Confining the equilibrium size of ¹Σ⁺ in two electrons on charges 1, 1/3, 1/3 and 1/3 (line)

Two electrons move in the continuum around fixed point charges: X(1), X(2), X(3) and X(4) lie on a line in that order, with spacing R. In atomic units Ĥ = h₁ + h₂ + 1/r₁₂ + C/R, with h = −∇²/2 − 1/r_X(1) − (1/3)/r_X(2) − (1/3)/r_X(3) − (1/3)/r_X(4). Here C/R is the centres' exact repulsion, so C is 2·(1/9)/1 + (1/3)/1 + (1/9)/2 + (1/3)/2 + (1/3)/3 ≈ 0.889. The point group is C∞v, of whose rotations about the z axis only multiples of 45° are used to sort the states. E(R) is the lowest level in ¹Σ⁺ (totally symmetric). Where is its minimum, with the shape held fixed?

Bounds are rounded outwards (lower ones down, upper ones up), C is rounded down in the bound for small R, and each chord's constant term comes from its rounded slope. Gaps and percentages come from the printed numbers, and the gaps are rounded up.

At each size, h is replaced by certified lower bounds on its levels, and 1/r₁₂ by the smaller (Q r₁₂ Q)⁻¹ on a set Q of orbital pairs. That is Bazley's lower bound on E, and it also gives a ρ below the next level. A normalized ψ of K correlated Gaussians gives the upper bound λ, with residual r = (Ĥ − λ)ψ. For a shift c that makes Ĥ + c positive, (Ĥ − E)(Ĥ − ρ)/(Ĥ + c) ≥ 0. This weighted form of Temple's inequality puts E within the gap μ(ρ + c)/(ρ − λ) of λ, for a certified μ ≥ ⟨r|(Ĥ + c)⁻¹|r⟩, rounded up far enough to cover the rounding of λ. An uncertified scan with a small basis locates the well and guides the choice of sizes. At R = 1.48, where ρ = −0.525 and c = 2.88:

K | λ | weighted gap
8 | −0.718 | 0.0161·2.355/0.193 ≤ 0.197
16 | −0.7252 | 0.00442·2.355/0.2002 ≤ 0.0520
32 | −0.7269 | 0.000893·2.355/0.2019 ≤ 0.0105
64 | −0.72728 | 0.000131·2.355/0.20228 ≤ 0.00153
128 | −0.727333 | 1.11×10⁻⁵·2.355/0.202333 ≤ 0.000130
256 | −0.7273375 | 1.11×10⁻⁶·2.355/0.2023375 ≤ 0.0000130

The well's lowest upper bound is U = −0.7273375, at R = 1.48. Other sizes, each with its own c, can do with fewer Gaussians where they lie well above that:

R | Bazley | ρ | K | λ | weighted gap | best lower bound L | seconds
0.5 | −0.3050 | 0.194 | 8 | −0.274 | 0.0152·3.317/0.468 ≤ 0.108 | −0.3050 | 7.1
0.95 | −0.7000 | −0.344 | 32 | −0.67828 | 0.000743·2.621/0.33428 ≤ 0.00583 | −0.68411 | 7.8
1.26 | −0.7393 | −0.473 | 128 | −0.721987 | 1.12×10⁻⁵·2.422/0.248987 ≤ 0.000109 | −0.722096 | 19
1.395 | −0.7428 | −0.507 | 256 | −0.7266291 | 1.12×10⁻⁶·2.376/0.2196291 ≤ 0.0000122 | −0.7266413 | 52
1.448 | −0.7429 | −0.519 | 256 | −0.7272294 | 1.06×10⁻⁶·2.348/0.2082294 ≤ 0.0000120 | −0.7272414 | 50
1.467 | −0.7429 | −0.523 | 256 | −0.7273147 | 1.17×10⁻⁶·2.352/0.2043147 ≤ 0.0000135 | −0.7273282 | 47
1.48 | −0.7428 | −0.525 | 256 | −0.7273375 | 1.11×10⁻⁶·2.355/0.2023375 ≤ 0.0000130 | −0.7273505 | 45
1.502 | −0.7410 | −0.528 | 256 | −0.7273142 | 1.10×10⁻⁶·2.341/0.1993142 ≤ 0.0000130 | −0.7273272 | 44
1.522 | −0.7409 | −0.531 | 256 | −0.7272298 | 1.19×10⁻⁶·2.345/0.1962298 ≤ 0.0000143 | −0.7272441 | 40
1.58 | −0.7399 | −0.541 | 256 | −0.7266829 | 1.14×10⁻⁶·2.317/0.1856829 ≤ 0.0000143 | −0.7266972 | 42
1.73 | −0.7360 | −0.562 | 128 | −0.723666 | 1.34×10⁻⁵·2.305/0.161666 ≤ 0.000192 | −0.723858 | 16
2.1 | −0.7228 | −0.596 | 128 | −0.711248 | 1.33×10⁻⁵·2.011/0.115248 ≤ 0.000233 | −0.711481 | 18
3.1 | −0.6819 | −0.622 | 64 | −0.67541 | 0.000137·2.272/0.05341 ≤ 0.00583 | −0.68124 | 10
5.5 | −0.6325 | −0.610 | 8 | −0.6227 | 0.00709·2.369/0.0127 ≤ 1.3226 | −0.6325 | 8.9
12 | −0.5936 | −0.594 | 8 | −0.5867 | no bound | −0.5936 | 11

Scaling lengths by R turns R²Ĥ into a kinetic energy plus R times a fixed potential, so R²E is concave and lies above its chords. Between sizes a and b, R²(E − U) is therefore at least its own chord less |U|(R − a)(b − R). Give each size with L > U the reach w = R√((L − U)/|U|), rounded down. By Cauchy–Schwarz, E stays above U between two sizes whose reaches add up to more than the step between them:

R | L − U | w | w + next w, against the step
0.5 | 0.4223375 | 0.381 | 0.612 > 0.45
0.95 | 0.0432275 | 0.231 | 0.337 > 0.31
1.26 | 0.0052415 | 0.106 | 0.1491 > 0.135
1.395 | 0.0006962 | 0.0431 | 0.0597 > 0.053
1.448 | 0.0000961 | 0.0166 | 0.02184 > 0.019
1.467 | 0.0000093 | 0.00524 | —
1.48 | −0.0000130 | no reach | —
1.502 | 0.0000103 | 0.00565 | 0.02285 > 0.02
1.522 | 0.0000934 | 0.0172 | 0.064 > 0.058
1.58 | 0.0006403 | 0.0468 | 0.1658 > 0.15
1.73 | 0.0034795 | 0.119 | 0.429 > 0.37
2.1 | 0.0158565 | 0.31 | 1.09 > 1
3.1 | 0.0460975 | 0.78 | 2.76 > 2.4
5.5 | 0.0948375 | 1.98 | 7.12 > 6.5
12 | 0.1337375 | 5.14 | —

For small R, uniting the centres and dropping the electrons' repulsion (1s², charge 2) gives E ≥ −4 + 0.8888/R, which is at least 0.44 up to R = 0.2. Its reach there is 0.253, and 0.634 > 0.3 joins it to R = 0.5. Over R ≤ 12, then, E is lowest between R = 1.467 and 1.502 (±1.2%), which proves a local minimum. The chords there, rounded down to R²E ≥ 1.5846579 − 2.1471936R and 1.6133349 − 2.1665699R, keep E above −0.727356 and −0.727380, so that minimum is in [−0.727380, −0.7273375]. Reaching R = 12 from there costs at least 0.1337375. The minimum is between 0.1717819 and 0.171825 below separated centres with one 1s electron on a charge 1 and one 1s electron on a charge 1/3 (−1/2 − 1/18 = −5/9), a depth known to ±0.013%. Other ways of breaking up, or of changing shape, may lie lower. Bazley's bounds alone first exceed U at R = 0.95 and 2.1, going outwards.